Order of two Bloch levels at Γ in a tetragonal lattice with space group P4₂/ncm

A particle in the infinite continuum has H = −∇² + V, with

V = −1.5 C₁ − 0.8 C₂ + 0.8 C₃
C₁ = cos x cos y cos z
C₂ = cos 2x + cos 2y
C₃ = sin 2x cos y sin z + cos x sin 2y sin z

The coordinates are the phases bᵢ·r of the cell's reciprocal basis, so ∇² = ∂x² + ∂y² + 1.5∂z², with energies in units of ħ²b₁²/2m. Reciprocal vectors G = (h, j, l) have integer entries, and |G|² = h² + j² + 1.5l².

At Bloch vector k = (0, 0, 0), sector A is even under (x, y, z) → (−y + π, −x + π, z) and (−x + π, y, z + π), and odd under (x + π, y + π, −z). Sector B is odd under (−x + π, y, z + π), (x + π, y + π, −z) and (x + π, −y, −z + π). Bound their lowest levels, E_A and E_B, and Δ = E_B − E_A.

Bounds are rounded outwards (lower ones down, upper ones up). Percentages and bounds on Δ come from the printed numbers.

Term by term V ≥ −(1.5×1 + 0.8×2 + 0.8×2) = −4.7, and subdividing the cell proves V ≥ v = −3.11.

Sector A has symmetrized waves of kinetic energy 1, 3.5, 5, …, of which twelve are needed.

function | kinetic energy t | mean square
f₁ = sin x + sin y | 1 | 1
f₂ = cos x cos y sin z | 3.5 | 1/8
f₃ = cos 2x sin y + sin x cos 2y | 5 | 1/2
f₄ = sin 2x cos y cos z + cos x sin 2y cos z | 6.5 | 1/4
f₅ = sin 3x + sin 3y | 9 | 1
f₆ = sin 2x sin 2y sin z | 9.5 | 1/8
f₇ = cos 3x cos y sin z + cos x cos 3y sin z | 11.5 | 1/4
f₈ = sin 3x cos 2y + cos 2x sin 3y | 13 | 1/2
f₉ = cos 3x sin 2y cos z + sin 2x cos 3y cos z | 14.5 | 1/4
f₁₀ = cos 4x sin y + sin x cos 4y | 17 | 1/2
f₁₁ = cos 3x cos 3y sin z | 19.5 | 1/8
f₁₂ = sin 4x sin 2y sin z + sin 2x sin 4y sin z | 21.5 | 1/4

C₁f₁ = (1/2) f₄
C₂f₁ = −(1/2) f₁ + f₃ + (1/2) f₅
C₃f₁ = f₂ + f₆ − (1/2) f₇
Vf₁ = 0.4 f₁ + 0.8 f₂ − 0.8 f₃ − 0.75 f₄ − 0.4 f₅ + 0.8 f₆ − 0.4 f₇
C₁f₃ = (1/4) f₄ + (1/4) f₉
C₂f₃ = (1/2) f₁ − (1/2) f₃ + (1/2) f₈ + (1/2) f₁₀
C₃f₃ = (1/2) f₂ − (1/2) f₁₁ + (1/4) f₁₂
Vf₃ = −0.4 f₁ + 0.4 f₂ + 0.4 f₃ − 0.375 f₄ − 0.4 f₈ − 0.375 f₉ − 0.4 f₁₀ − 0.4 f₁₁ + 0.2 f₁₂

So f₁ has energy θ = 1 + 0.4 = 1.4, and squared couplings (after normalization) w₂ = 0.8²/8 = 0.08, w₃ = 0.8²/2 = 0.32, w₄ = 0.75²/4 = 0.140625, w₅ = 0.4² = 0.16, w₆ = 0.8²/8 = 0.08 and w₇ = 0.4²/4 = 0.04. Orthogonal to f₁ and f₃, H ≥ t + v ≥ 3.5 − 3.11 = 0.39. So E = 0.28 is a lower bound if the Schur complement of H − E on f₁ and f₃ is nonnegative. Each other function lowers that by at most the product of its couplings over t + v − E, which leaves [[a, b], [b, c]], with
a = 1.12 − 0.08/0.11 − 0.140625/3.11 − 0.16/5.61 − 0.08/6.11 − 0.04/8.11 ≥ 0.3
c = 2.56 − 0.02/0.11 − (9/256)/3.11 − 0.08/9.61 − (9/256)/11.11 − 0.08/13.61 − 0.02/16.11 − 0.01/18.11 ≥ 2.347
|b| = |−0.4 − 0.04/0.11 − 0.0703125/3.11| ≤ 0.787
As a > 0 and ac ≥ b², E_A ≥ 0.28. From above, f₁ + u f₃ has energy (1.4 − 0.8 u + 2.7 u²)/(1 + 0.5 u²), and u = 0.2 gives E_A ≤ 1.33.

Sector B starts at t = 1, 2.5, 3.5, …, of which 16 are needed.

function | t | mean square
g₁ = cos x | 1 | 1/2
g₂ = cos y cos z | 2.5 | 1/4
g₃ = sin x cos y sin z | 3.5 | 1/8
g₄ = cos x cos 2y | 5 | 1/4
g₅ = sin 2y sin z | 5.5 | 1/4
g₆ = cos 2x cos y cos z | 6.5 | 1/8
g₇ = cos x cos 2z | 7 | 1/4
g₈ = cos x sin y sin 2z | 8 | 1/8
g₉ = cos 3x | 9 | 1/2
g₁₀ = cos 2x sin 2y sin z | 9.5 | 1/8
g₁₁ = sin 2x sin 2z | 10 | 1/4
g₁₂ = cos 3y cos z | 10.5 | 1/4
g₁₃ = cos x cos 2y cos 2z | 11 | 1/8
g₁₄ = sin 3x cos y sin z | 11.5 | 1/8
g₁₅ = sin 2x cos 2y sin 2z | 14 | 1/8
g₁₆ = cos x sin 3y sin 2z | 16 | 1/8

C₁g₁ = (1/2) g₂ + (1/2) g₆
C₂g₁ = (1/2) g₁ + g₄ + (1/2) g₉
C₃g₁ = (1/2) g₃ + (1/2) g₅ + (1/2) g₁₀ + (1/2) g₁₄
Vg₁ = −0.4 g₁ − 0.75 g₂ + 0.4 g₃ − 0.8 g₄ + 0.4 g₅ − 0.75 g₆ − 0.4 g₉ + 0.4 g₁₀ + 0.4 g₁₄
C₁g₂ = (1/4) g₁ + (1/4) g₄ + (1/4) g₇ + (1/4) g₁₃
C₂g₂ = (1/2) g₂ + g₆ + (1/2) g₁₂
C₃g₂ = (1/4) g₈ + (1/4) g₁₁ + (1/4) g₁₅ + (1/4) g₁₆
Vg₂ = −0.375 g₁ − 0.4 g₂ − 0.375 g₄ − 0.8 g₆ − 0.375 g₇ + 0.2 g₈ + 0.2 g₁₁ − 0.4 g₁₂ − 0.375 g₁₃ + 0.2 g₁₅ + 0.2 g₁₆

Here θ = 1 − 0.4 = 0.6, and w₂ = 0.75²/2 = 0.28125, w₃ = 0.4²/4 = 0.04, w₄ = 0.8²/2 = 0.32, w₅ = 0.4²/2 = 0.08, w₆ = 0.75²/4 = 0.140625, w₉ = 0.4² = 0.16, w₁₀ = 0.4²/4 = 0.04 and w₁₄ = 0.4²/4 = 0.04. Keeping g₁ and g₂, with E = −0.04 below 3.5 − 3.11:
a = 0.64 − 0.04/0.43 − 0.32/1.93 − 0.08/2.43 − 0.140625/3.43 − 0.16/5.93 − 0.04/6.43 − 0.04/8.43 ≥ 0.269
c = 1.07 − 0.0703125/1.93 − 0.16/3.43 − 0.0703125/3.93 − 0.01/4.93 − 0.02/6.93 − 0.08/7.43 − (9/256)/7.93 − 0.01/10.93 − 0.01/12.93 ≥ 0.947
|b| = |−0.375 − 0.15/1.93 − 0.15/3.43| ≤ 0.497
As a > 0 and ac ≥ b², E_B ≥ −0.04. From above, g₁ + u g₂ has energy (0.6 − 0.75 u + 1.05 u²)/(1 + 0.5 u²), and u = 0.45 gives E_B ≤ 0.44.

So far −1.37 ≤ Δ ≤ 0.16, which leaves the order open. Now let P project on a sector's n functions of least kinetic energy, listed above or not. Ritz's upper bound ignores the rest. Schur's lower bound keeps the couplings to them, but lowers V to −3.11 among them. Aronszajn's lowers W = V + 3.11 ≥ 0 to WP(PWP)⁻¹PW, and also bounds the second level, which Temple's inequality needs.

sector | n | Ritz (upper) | Schur | Aronszajn | Temple | (upper − best lower)/splitting | time
A | 1 | 1.40 | 0.29 | 0.32 | no bound | 112% | 5 ms
A | 3 | 1.26 | 1.12 | 1.12 | 0.84 | 14% | 4 ms
A | 7 | 1.221 | 1.152 | 1.155 | 0.965 | 6.8% | 5 ms
A | 16 | 1.17654 | 1.17559 | 1.17561 | 1.16688 | 0.096% | 6 ms
A | 37 | 1.175761 | 1.175741 | 1.175741 | 1.175435 | 0.0021% | 9 ms
B | 1 | 0.60 | −0.85 | −0.73 | no bound | 137% | 4 ms
B | 3 | 0.42 | 0.02 | 0.08 | −0.30 | 35% | 4 ms
B | 8 | 0.249 | 0.190 | 0.194 | 0.049 | 5.7% | 6 ms
B | 18 | 0.2116 | 0.2074 | 0.2076 | 0.1860 | 0.41% | 7 ms
B | 42 | 0.20829 | 0.20815 | 0.20815 | 0.20685 | 0.014% | 10 ms
B | 94 | 0.20816896 | 0.20816831 | 0.20816832 | 0.20815664 | 6.6×10⁻⁵% | 23 ms

Hence −0.96759268 ≤ Δ ≤ −0.96757204, and B is lower. Among all the levels at this k (uncertified), E_A is band 5 and E_B is shared by bands 2 and 3.

First-order perturbation theory gives Δ = −0.8. Second order gives 1.4 − 0.08/2.5 − 0.32/4 − 0.140625/5.5 − 0.16/8 − 0.08/8.5 − 0.04/10.5 ≈ 1.229 for A, which is provably too high, by about 5.5% of |Δ|. For B it gives 0.6 − 0.28125/1.5 − 0.04/2.5 − 0.32/4 − 0.08/4.5 − 0.140625/5.5 − 0.16/8 − 0.04/8.5 − 0.04/10.5 ≈ 0.245, which is provably too high, by about 3.8% of |Δ|.

Against E_A ≈ 1.1757, at n = 7 the Ritz value, 1.2206, is 0.0449 too high and the Schur bound, 1.1520, is 0.0237 too low. The omitted part of the state has mean kinetic energy 9.4 and mean potential −0.5 (uncertified), where the bound assumes −3.11. Giving every omitted function the least of their kinetic energies, 9, makes the Schur bound 1.1462, which multiplies its error by 1.2. Using the floor −4.7 instead makes the Schur bound 1.1201, which multiplies its error by 2.3.